Extended Bose–Hubbard model on the square lattice at filling 1

Each site of the infinite square lattice holds any number of bosons, n = b†b. A site has 4 neighbours.
H = −Σ_⟨ij⟩ K_ij + (2/3) Σ_⟨ij⟩ n_i n_j + Σ u_i, with K_ij = b_i†b_j + h.c. and u = 2n(n − 1).
Bound e, the lowest energy per site at mean density ⟨n⟩ = 1.

Bounds and percentage ranges are rounded outwards (lower ends down, upper ends up). Gaps and other percentages come from the printed numbers.

Anderson's bound writes H as a sum of overlapping cluster Hamiltonians h, each at least its lowest level. Single bonds need no chemical potential here. Each h conserves N = Σ n, so small N can be diagonalized (levels at or near the minimum are rounded down, to certified floors). For the tail of large N, h is bounded by a sum of one-site floors, since ±K_ij ≤ n_i + n_j, and n_i n_j ≥ 0.
A bond has h = −K₁₂ + (2/3)n₁n₂ + ¼(u₁ + u₂). On |1, 1⟩, |2, 0⟩ (symmetrized) it is [2/3, −2; −2, 1]. For N = 0…4 the lowest levels are 0, −1, −1.1736, −0.519, 0.964. For whole n the floor is 0.5n² − 1.5n ≥ n − 3 on each end, so h ≥ N − 6, which is at least −1 from N = 5 on. So e ≥ 2 × (−1.1736) ≥ −2.348.

For the star of bonds around a site, let h be 0.66u − 1.03n at the centre, plus the mean of 0.34u − 0.22n − 2K + (4/3)n n_centre over its 4 neighbours. For N = 0…8 the lowest levels are 0, −1.655, −2.318, −2.663, −2.817, −2.825, −2.708, −2.477, −2.14, and none is below −1.703 from there to N = 19. For whole n the floor is 1.32n² − 4.35n ≥ 0.7n − 4.82 on the centre and 0.17n² − 0.725n ≥ 0.7n − 2.98 on each of 4 tips, so h ≥ 0.7N − 16.74, which is at least −2.74 from N = 20 on. The stars add up to H with u replaced by u − 1.25n, so e ≥ 1.25 − 2.825 ≥ −1.575.

Trial states bound e from above. The best Gutzwiller product of one-site states that was found has probabilities P(0), P(1), … ≈ 0.262, 0.506, 0.202, 0.028, 0.002, <0.001, … with |⟨b⟩| = 0.96. From its unrounded amplitudes, on-site energy 1.181, neighbours' interaction 1.333 and hopping −3.688 give e ≤ −1.174. Products of clusters of 2 sites, holding 1/4 of the bonds, give −1.209. Those of 4 sites, holding 1/2 of the bonds, give −1.249.

In the table, a cluster's bonds first have equal weights within a class, each with its share of its ends. Then each u, n, K_ij and n_i n_j gets its own weight. The chemical potential is optimized for every entry. Sectors up to the listed N are certified one by one, on symmetric states, which hold the lowest level by Perron–Frobenius. A double star is a bond and every bond that touches it. An asterisk means that the tail's floor is reached, so a higher N could do better. Gaps from the reweighted bounds to −1.249 are relative to T = 3.69, the size of the hopping energy in the cluster product.
clusters | sites | N ≤ | states in the largest sector | e ≥ (equal) | e ≥ (reweighted) | gap | seconds
bonds | 2 | 24 | 13 | −2.348 | −2.348 | 30% | 0.1
4-rings | 4 | 13 | 84 | −1.750 | −1.750 | 14% | 0.2
stars | 5 | 19 | 609 | −1.593 | −1.575 | 8.8% | 1
two 4-rings on one bond | 6 | 31 | 94656 | −1.605 | −1.560 | 8.4% | 100
double stars | 8 | 24 | 71785 | −1.588* | −1.527* | 7.5% | 30

For the double stars, leaving the weights of n, of u or of the bonds unoptimized gives −1.528, −1.537 or −1.546. With all weights free, also making equivalent sites agree on every P(n) up to n = 4 gives −1.489. Thus −1.489 ≤ e ≤ −1.249, and the Gutzwiller bound is too high by 2.0% to 8.6% of T.

With the hopping scaled by s, using reweighted stars:
s | e ≥ | Gutzwiller e ≤ | its largest |⟨b⟩|
1/4 | 1.056 | 1.251 | 0.67
1/2 | 0.275 | 0.578 | 0.89
3/4 | −0.631 | −0.269 | 0.94
5/4 | −2.538 | −2.107 | 0.97
3/2 | −3.511 | −3.057 | 0.98
2 | −5.475 | −4.987 | 0.99
As e is concave in s, the true hopping energy at s = 1 is at least (−5.475 + 1.249)/1 = −4.226 and at most (−1.249 − 1.056)/0.75 < −3.073.